A lower bound worked in full for H₂AsCl, (4e, 4o)

The model geometry is Cs, with these bond lengths in Å: As–Cl 2.20; each As–H 1.53. Angles: H1–As–H2 91°, H1–As–Cl 96°. H is the Coulomb Hamiltonian of 4 electrons in the 4 natural orbitals of a ¹A′ CASSCF/cc-pVDZ solution, with 24 inner orbitals (18 a′, 6 a″) kept full.

Orbitals (Cs labels; main atomic weights):
1 (a′): σ(As–H); As 4p 52%, H 1s 44%
2 (a″): σ(As–H); H 1s 53%, As 4p 44%
3 (a″): σ*(As–H); As 4p 51%, H 1s 45%
4 (a′): σ*(As–H); H 1s 48%, As 4p 32%

With E_pq = Σ_σ a†_pσ a_qσ, and leaving out the constant energy of the nuclei and inner orbitals, H = Σ h_pq E_pq + ½ Σ (pq|rs)(E_pq E_rs − δ_qr E_ps). The integrals below, rounded to whole millihartrees (mEh), define this finite model, whose lower bounds say nothing about the continuum. Those not related to them by permutation symmetry are zero.
h₁₁ = −1672, h₂₂ = −1625, h₃₃ = −1065, h₄₄ = −1083, h₁₄ = −9, h₂₃ = 55
(11|11) = 424, (22|22) = 419, (33|33) = 413, (44|44) = 468, (11|22) = 404, (11|33) = 386, (11|44) = 432, (22|33) = 402, (22|44) = 420, (33|44) = 412
(12|12) = 113, (13|13) = 57, (14|14) = 80, (23|23) = 87, (24|24) = 75, (34|34) = 112
(11|14) = −6, (11|23) = −43, (12|13) = −65, (12|24) = −72, (12|34) = 103, (13|24) = 63, (13|34) = −71, (14|22) = −30, (14|23) = 64, (14|33) = −29, (14|44) = −24, (22|23) = −35, (23|33) = −23, (23|44) = −60, (24|34) = −81

Enclose its lowest singlet energy E by a trial state and a certificate short enough to check.

Energy bounds are rounded outwards (lower ones down, upper ones up), and floors on eigenvalues and the certificate's constant are rounded down. Gaps come from the printed energies.

The determinant Φ with occupations |2200⟩ has E₀ = 2h₁₁ + 2h₂₂ + (11|11) + (22|22) + 4(11|22) − 2(12|12) = −4361. These orthogonal functions have its spin:
E₃₂²Φ/2, with coupling to Φ (23|23) = 87, lies −2h₂₂ + 2h₃₃ − (22|22) + (33|33) − 4(11|22) + 4(11|33) + 2(12|12) − 2(13|13) = 1154 above it
E₄₁²Φ/2, with coupling to Φ (14|14) = 80, lies −2h₁₁ + 2h₄₄ − (11|11) + (44|44) − 4(11|22) + 4(22|44) + 2(12|12) − 2(24|24) = 1362 above it
E₃₁E₄₂Φ, with squared norm 4 and coupling to Φ 4(13|24) − 2(14|23) = 124
E₄₂²Φ/2, with coupling to Φ (24|24) = 75
E₃₁²Φ/2, with coupling to Φ (13|13) = 57
On Φ and these, H − E₀ has the lower triangle [0; 87, 1154; 80, 0, 1362; 124, −334, −334, 5232; 75, 112, 113, 46, 1311; 57, 113, 112, 46, 0, 1247]. The coefficients 1, −0.08, −0.06, −0.03, −0.04, −0.03 give E ≤ −4361 − 20.5701/1.0161 ≤ −4381.24. Full CI, which is numerically exact, gives E ≤ −4393.511, so the correlation energy E₀ − E is 32.511 mEh.

On 4 electrons, H is a sum over pairs of K = (h + h′)/3 + v, where h and h′ act on the pair's two electrons and v is their repulsion. A singlet has on average 3 singlet and 3 triplet pairs. Each costs at least K's lowest eigenvalue for its spin (the D condition). The normalized pair 11 has 2×(−1672)/3 + 424 = −690.7, and 12 has (−1672 − 1625)/3 + 404 ± 113. Here are K's blocks, as rounded lower triangles, each with a floor on its eigenvalues that was proved by exact elimination.
Singlet 11, 14, 22, 23, 33, 44: [−690.7; −12.7, −406.3; 113.0, −101.8, −664.3; −91.9, 166.0, −23.6, −407.7; 57.0, −100.4, 87.0, −6.6, −297.0; 80.0, −38.2, 75.0, −114.6, 112.0, −254.0] ≥ −816.9
Singlet 12, 13, 24, 34: [−582.0; −89.7, −469.3; −105.0, 167.0, −407.7; 127.0, −103.0, −122.7, −192.0] ≥ −644.9
Triplet 12, 13, 24, 34: [−808.0; 40.3, −583.3; −39.0, 39.0, −557.7; −1.0, −39.0, 39.3, −416.0] ≥ −823.3
Triplet 14, 23: [−566.3; 40.0, −581.7] ≥ −614.8
So E ≥ −3×816.9 − 3×823.3 = −4920.6, a gap of 1621% of the correlation energy.

Holes give the Q condition. The full shell has the Fock elements F₁₁ = −1672 + 424 + 2×404 − 113 + 2×386 − 57 + 2×432 − 80 = 946, F₂₂ = −1625 + 419 + 2×404 − 113 + 2×402 − 87 + 2×420 − 75 = 971, F₃₃ = −1065 + 413 + 2×386 − 57 + 2×402 − 87 + 2×412 − 112 = 1492, F₄₄ = −1083 + 468 + 2×432 − 80 + 2×420 − 75 + 2×412 − 112 = 1646, F₁₄ = −14 and F₂₃ = −63, and the energy tr(h + F) = −390. Its 4 holes have −F for h and the same repulsion, and form 3 singlet and 3 triplet pairs.
Singlet 11, 14, 22, 23, 33, 44: [−206.7; −1.9, −352.0; 113.0, −101.8, −228.3; −91.9, 166.0, −19.8, −332.0; 57.0, −100.4, 87.0, −2.8, −581.7; 80.0, −27.3, 75.0, −114.6, 112.0, −629.3] ≥ −756.1
Singlet 12, 13, 24, 34: [−122.0; −87.0, −369.7; −97.3, 167.0, −377.3; 127.0, −95.3, −120.0, −522.0] ≥ −599.7
Triplet 12, 13, 24, 34: [−348.0; 43.0, −483.7; −46.7, 39.0, −527.3; −1.0, −46.7, 42.0, −746.0] ≥ −764.7
Triplet 14, 23: [−512.0; 40.0, −506.0] ≥ −549.2
So E ≥ −390 − 3×756.1 − 3×764.7 = −4952.4, a gap of 1719%.

Subtracting squares first does better. Let γ_pq = ⟨E_pq⟩ and Γ_pq,rs = Σ_στ ⟨a†_pσ a†_qτ a_sτ a_rσ⟩ = Γ_qp,sr = Γ_rs,pq in a real state, so that ⟨H⟩ = Σ h_pq γ_pq + ½ Σ (pr|qs) Γ_pq,rs. ‖B‖² is ⟨B†B⟩ summed over any spin components, P†_pq = a†_p↑a†_q↓ + a†_q↑a†_p↓ (one term if p = q), and σ_pq = a†_p σ a_q with Pauli's matrices.
s₁ = ‖P†₁₂ − 0.89P†₁₃ − 0.77P†₂₄ + 0.11P†₃₄‖² = 4.7942 − 1.7921γ₁₁ − 1.5929γ₂₂ − 0.8042γ₃₃ − 0.605γ₄₄ + 1.7358γ₁₄ + 1.9494γ₂₃ + Γ₁₂,₁₂ + Γ₁₂,₂₁ + 0.7921Γ₁₃,₁₃ + 0.7921Γ₁₃,₃₁ + 0.5929Γ₂₄,₂₄ + 0.5929Γ₂₄,₄₂ + 0.0121Γ₃₄,₃₄ + 0.0121Γ₃₄,₄₃ − 1.78Γ₁₂,₁₃ − 1.54Γ₁₂,₂₄ − 1.78Γ₁₂,₃₁ + 0.22Γ₁₂,₃₄ − 1.54Γ₁₂,₄₂ + 0.22Γ₁₂,₄₃ + 1.3706Γ₁₃,₂₄ − 0.1958Γ₁₃,₃₄ + 1.3706Γ₁₃,₄₂ − 0.1958Γ₁₃,₄₃ − 0.1694Γ₂₄,₃₄ − 0.1694Γ₂₄,₄₃
s₂ = ‖P†₂₂ + 0.98P†₁₁ + 0.15P†₄₄ + 0.13P†₃₃‖² = 1.9998 − 0.9604γ₁₁ − γ₂₂ − 0.0169γ₃₃ − 0.0225γ₄₄ + 0.4802Γ₁₁,₁₁ + 0.5Γ₂₂,₂₂ + 0.00845Γ₃₃,₃₃ + 0.01125Γ₄₄,₄₄ + 0.98Γ₁₁,₂₂ + 0.1274Γ₁₁,₃₃ + 0.147Γ₁₁,₄₄ + 0.13Γ₂₂,₃₃ + 0.15Γ₂₂,₄₄ + 0.0195Γ₃₃,₄₄
s₃ = ‖P†₁₂ + 0.95P†₁₃ + 0.22P†₂₄ + 0.1P†₃₄‖² = 3.9218 − 1.9025γ₁₁ − 1.0484γ₂₂ − 0.9125γ₃₃ − 0.0584γ₄₄ − 0.63γ₁₄ − 1.944γ₂₃ + Γ₁₂,₁₂ + Γ₁₂,₂₁ + 0.9025Γ₁₃,₁₃ + 0.9025Γ₁₃,₃₁ + 0.0484Γ₂₄,₂₄ + 0.0484Γ₂₄,₄₂ + 0.01Γ₃₄,₃₄ + 0.01Γ₃₄,₄₃ + 1.9Γ₁₂,₁₃ + 0.44Γ₁₂,₂₄ + 1.9Γ₁₂,₃₁ + 0.2Γ₁₂,₃₄ + 0.44Γ₁₂,₄₂ + 0.2Γ₁₂,₄₃ + 0.418Γ₁₃,₂₄ + 0.19Γ₁₃,₃₄ + 0.418Γ₁₃,₄₂ + 0.19Γ₁₃,₄₃ + 0.044Γ₂₄,₃₄ + 0.044Γ₂₄,₄₃
s₄ = ‖P†₂₃ + 0.71P†₁₄ − 0.65P†₁₁ − 0.07P†₄₄‖² = 3.4356 − 0.9266γ₁₁ − γ₂₂ − γ₃₃ − 0.509γ₄₄ + 1.0224γ₁₄ + 0.21125Γ₁₁,₁₁ + 0.5041Γ₁₄,₁₄ + 0.5041Γ₁₄,₄₁ + Γ₂₃,₂₃ + Γ₂₃,₃₂ + 0.00245Γ₄₄,₄₄ − 0.923Γ₁₁,₁₄ − 1.3Γ₁₁,₂₃ + 0.0455Γ₁₁,₄₄ + 1.42Γ₁₄,₂₃ + 1.42Γ₁₄,₃₂ − 0.0994Γ₁₄,₄₄ − 0.14Γ₂₃,₄₄
s₅ = ‖P†₁₄ + 0.79P†₂₃ − 0.61P†₂₂ − 0.07P†₃₃‖² = 3.6252 − γ₁₁ − 0.9962γ₂₂ − 0.629γ₃₃ − γ₄₄ + 1.0744γ₂₃ + Γ₁₄,₁₄ + Γ₁₄,₄₁ + 0.18605Γ₂₂,₂₂ + 0.6241Γ₂₃,₂₃ + 0.6241Γ₂₃,₃₂ + 0.00245Γ₃₃,₃₃ − 1.22Γ₁₄,₂₂ + 1.58Γ₁₄,₂₃ + 1.58Γ₁₄,₃₂ − 0.14Γ₁₄,₃₃ − 0.9638Γ₂₂,₂₃ + 0.0427Γ₂₂,₃₃ − 0.1106Γ₂₃,₃₃
s₆ = ‖σ₂₃ + 0.92σ₁₄ − 0.14σ₃₂ − 0.13σ₄₁‖² = 0.0507γ₁₁ + 0.0588γ₂₂ + 3γ₃₃ + 2.5392γ₄₄ − 1.7266Γ₁₄,₁₄ − 0.8633Γ₁₄,₄₁ − 2.0392Γ₂₃,₂₃ − 1.0196Γ₂₃,₃₂ + 0.7176Γ₁₁,₄₄ + 1.0352Γ₁₂,₃₄ + 0.5176Γ₁₂,₄₃ − 3.7528Γ₁₃,₂₄ − 1.8764Γ₁₃,₄₂ + 0.84Γ₂₂,₃₃
s₇ = ‖σ₂₄ + 0.9σ₁₃ − 0.1σ₄₂ − 0.08σ₃₁‖² = 0.0192γ₁₁ + 0.03γ₂₂ + 2.43γ₃₃ + 3γ₄₄ − 1.6328Γ₁₃,₁₃ − 0.8164Γ₁₃,₃₁ − 2.02Γ₂₄,₂₄ − 1.01Γ₂₄,₄₂ + 0.432Γ₁₁,₃₃ + 0.34Γ₁₂,₃₄ + 0.68Γ₁₂,₄₃ − 3.632Γ₁₄,₂₃ − 1.816Γ₁₄,₃₂ + 0.6Γ₂₂,₄₄
s₈ = ‖E₂₃ + 0.62E₁₄ + 0.14E₃₂ + 0.14E₄₁‖² = 0.0196γ₁₁ + 0.0196γ₂₂ + γ₃₃ + 0.3844γ₄₄ + 0.404Γ₁₄,₄₁ + 1.0196Γ₂₃,₃₂ + 0.1736Γ₁₁,₄₄ + 0.4536Γ₁₂,₄₃ + 1.2792Γ₁₃,₄₂ + 0.28Γ₂₂,₃₃
s₉ = ‖P†₂₄ − 0.54P†₁₃ + 0.29P†₁₂ + 0.03P†₃₄‖² = 2.7532 − 0.3757γ₁₁ − 1.0841γ₂₂ − 0.2925γ₃₃ − 1.0009γ₄₄ − 0.5476γ₁₄ + 0.2532γ₂₃ + 0.0841Γ₁₂,₁₂ + 0.0841Γ₁₂,₂₁ + 0.2916Γ₁₃,₁₃ + 0.2916Γ₁₃,₃₁ + Γ₂₄,₂₄ + Γ₂₄,₄₂ + 0.0009Γ₃₄,₃₄ + 0.0009Γ₃₄,₄₃ − 0.3132Γ₁₂,₁₃ + 0.58Γ₁₂,₂₄ − 0.3132Γ₁₂,₃₁ + 0.0174Γ₁₂,₃₄ + 0.58Γ₁₂,₄₂ + 0.0174Γ₁₂,₄₃ − 1.08Γ₁₃,₂₄ − 0.0324Γ₁₃,₃₄ − 1.08Γ₁₃,₄₂ − 0.0324Γ₁₃,₄₃ + 0.06Γ₂₄,₃₄ + 0.06Γ₂₄,₄₃

In ⟨H⟩ − 94.5s₁ − 113s₂ − 27s₃ − 86s₄ − 102s₅ − 51.3s₆ − 62.4s₇ − 14s₈ − 5s₉, these coefficients change:
constant: −4.7942×94.5 − 1.9998×113 − 3.9218×27 − 3.4356×86 − 3.6252×102 − 2.7532×5 ≥ −1463.92
γ₁₁: −1672 + 1.7921×94.5 + 0.9604×113 + 1.9025×27 + 0.9266×86 + 102 − 0.0507×51.3 − 0.0192×62.4 − 0.0196×14 + 0.3757×5 ≈ −1163.26
γ₂₂: −1625 + 1.5929×94.5 + 113 + 1.0484×27 + 86 + 0.9962×102 − 0.0588×51.3 − 0.03×62.4 − 0.0196×14 + 1.0841×5 ≈ −1145.29
γ₃₃: −1065 + 0.8042×94.5 + 0.0169×113 + 0.9125×27 + 86 + 0.629×102 − 3×51.3 − 2.43×62.4 − 14 + 0.2925×5 ≈ −1130.37
γ₄₄: −1083 + 0.605×94.5 + 0.0225×113 + 0.0584×27 + 0.509×86 + 102 − 2.5392×51.3 − 3×62.4 − 0.3844×14 + 1.0009×5 ≈ −1193.77
γ₁₄: −18 − 1.7358×94.5 + 0.63×27 − 1.0224×86 + 0.5476×5 ≈ −250.21
γ₂₃: 110 − 1.9494×94.5 + 1.944×27 − 1.0744×102 − 0.2532×5 ≈ −132.59
Γ₁₁,₁₁: 212 − 0.4802×113 − 0.21125×86 ≈ 139.57
Γ₁₂,₁₂: 404 − 94.5 − 27 − 0.0841×5 ≈ 282.08
Γ₁₂,₂₁: 113 − 94.5 − 27 − 0.0841×5 ≈ −8.92
Γ₁₃,₁₃: 386 − 0.7921×94.5 − 0.9025×27 + 1.6328×62.4 − 0.2916×5 ≈ 387.21
Γ₁₃,₃₁: 57 − 0.7921×94.5 − 0.9025×27 + 0.8164×62.4 − 0.2916×5 ≈ 7.26
Γ₁₄,₁₄: 432 − 0.5041×86 − 102 + 1.7266×51.3 ≈ 375.22
Γ₁₄,₄₁: 80 − 0.5041×86 − 102 + 0.8633×51.3 − 0.404×14 ≈ −26.72
Γ₂₂,₂₂: 209.5 − 0.5×113 − 0.18605×102 ≈ 134.02
Γ₂₃,₂₃: 402 − 86 − 0.6241×102 + 2.0392×51.3 ≈ 356.95
Γ₂₃,₃₂: 87 − 86 − 0.6241×102 + 1.0196×51.3 − 1.0196×14 ≈ −24.63
Γ₂₄,₂₄: 420 − 0.5929×94.5 − 0.0484×27 + 2.02×62.4 − 5 ≈ 483.71
Γ₂₄,₄₂: 75 − 0.5929×94.5 − 0.0484×27 + 1.01×62.4 − 5 ≈ 75.69
Γ₃₃,₃₃: 206.5 − 0.00845×113 − 0.00245×102 ≈ 205.3
Γ₃₄,₃₄: 412 − 0.0121×94.5 − 0.01×27 − 0.0009×5 ≈ 410.58
Γ₃₄,₄₃: 112 − 0.0121×94.5 − 0.01×27 − 0.0009×5 ≈ 110.58
Γ₄₄,₄₄: 234 − 0.01125×113 − 0.00245×86 ≈ 232.52
Γ₁₁,₁₄: −12 + 0.923×86 ≈ 67.38
Γ₁₁,₂₂: 113 − 0.98×113 = 2.26
Γ₁₁,₂₃: −130 + 1.3×86 = −18.2
Γ₁₁,₃₃: 57 − 0.1274×113 − 0.432×62.4 ≈ 15.65
Γ₁₁,₄₄: 80 − 0.147×113 − 0.0455×86 − 0.7176×51.3 − 0.1736×14 ≈ 20.23
Γ₁₂,₁₃: −86 + 1.78×94.5 − 1.9×27 + 0.3132×5 ≈ 32.48
Γ₁₂,₂₄: −144 + 1.54×94.5 − 0.44×27 − 0.58×5 = −13.25
Γ₁₂,₃₁: −130 + 1.78×94.5 − 1.9×27 + 0.3132×5 ≈ −11.52
Γ₁₂,₃₄: 126 − 0.22×94.5 − 0.2×27 − 1.0352×51.3 − 0.34×62.4 − 0.0174×5 ≈ 25.4
Γ₁₂,₄₂: −60 + 1.54×94.5 − 0.44×27 − 0.58×5 = 70.75
Γ₁₂,₄₃: 128 − 0.22×94.5 − 0.2×27 − 0.5176×51.3 − 0.68×62.4 − 0.4536×14 − 0.0174×5 ≈ 26.39
Γ₁₃,₂₄: 206 − 1.3706×94.5 − 0.418×27 + 3.7528×51.3 + 1.08×5 ≈ 263.11
Γ₁₃,₃₄: −142 + 0.1958×94.5 − 0.19×27 + 0.0324×5 ≈ −128.46
Γ₁₃,₄₂: 128 − 1.3706×94.5 − 0.418×27 + 1.8764×51.3 − 1.2792×14 + 1.08×5 ≈ 70.94
Γ₁₃,₄₃: −58 + 0.1958×94.5 − 0.19×27 + 0.0324×5 ≈ −44.46
Γ₁₄,₂₂: −144 + 1.22×102 = −19.56
Γ₁₄,₂₃: 206 − 1.42×86 − 1.58×102 + 3.632×62.4 ≈ 149.36
Γ₁₄,₃₂: 126 − 1.42×86 − 1.58×102 + 1.816×62.4 ≈ −43.96
Γ₁₄,₃₃: −142 + 0.14×102 = −127.72
Γ₁₄,₄₄: −48 + 0.0994×86 ≈ −39.45
Γ₂₂,₂₃: −70 + 0.9638×102 ≈ 28.31
Γ₂₂,₃₃: 87 − 0.13×113 − 0.0427×102 − 0.84×51.3 − 0.28×14 ≈ 20.94
Γ₂₂,₄₄: 75 − 0.15×113 − 0.6×62.4 = 20.61
Γ₂₃,₃₃: −46 + 0.1106×102 ≈ −34.72
Γ₂₃,₄₄: −162 + 0.14×86 = −149.96
Γ₂₄,₃₄: −120 + 0.1694×94.5 − 0.044×27 − 0.06×5 ≈ −105.48
Γ₂₄,₄₃: −162 + 0.1694×94.5 − 0.044×27 − 0.06×5 ≈ −147.48
Γ₃₃,₄₄: 112 − 0.0195×113 ≈ 109.8
Sharing each, unrounded, among its equal moments gives new integrals, and a new K.
Singlet 11, 14, 22, 23, 33, 44: [−496.37; −11.33, −437.18; 2.26, −13.83, −495.48; −12.87, 52.70, −11.23, −426.23; 15.65, −90.31, 20.94, −55.80, −342.99; 20.23, −86.87, 20.61, −106.04, 109.80, −330.81] ≥ −499.22
Singlet 12, 13, 24, 34: [−496.36; −11.62, −370.07; −12.95, 167.03, −220.29; 25.89, −128.17, −148.58, −253.55] ≥ −499.15
Triplet 12, 13, 24, 34: [−478.52; −0.10, −384.60; −0.30, 96.08, −371.66; −0.49, −0.30, −1.10, −474.71] ≥ −478.60
Triplet 14, 23: [−383.73; 96.66, −376.97] ≥ −477.08
So E ≥ −1463.92 − 3×499.22 − 3×478.60 = −4397.38, a gap of 12%, and with the short trial state −4397.38 ≤ E ≤ −4381.24.

What each square buys, with the weights optimized afresh each time:
square | E ≥ with those up to it | E ≥ with all but it
s₁ | −4660 | −4630
s₂ | −4500.9 | −4611
s₃ | −4484.2 | −4448.4
s₄ | −4462.6 | −4441.5
s₅ | −4435.0 | −4453.1
s₆ | −4421.2 | −4420.6
s₇ | −4400.1 | −4420.4
s₈ | −4397.8 | −4399.5
s₉ | −4396.6 | −4397.8

A semidefinite program over all squares of aa, a†a† and a†a (DQG) certifies −4394.232 (a gap of 2.2%, in 0.07 s). Adding T1 and T2′, the sums of two squares of cubic operators whose three-electron terms cancel, gives −4393.512 (exact but for rounding).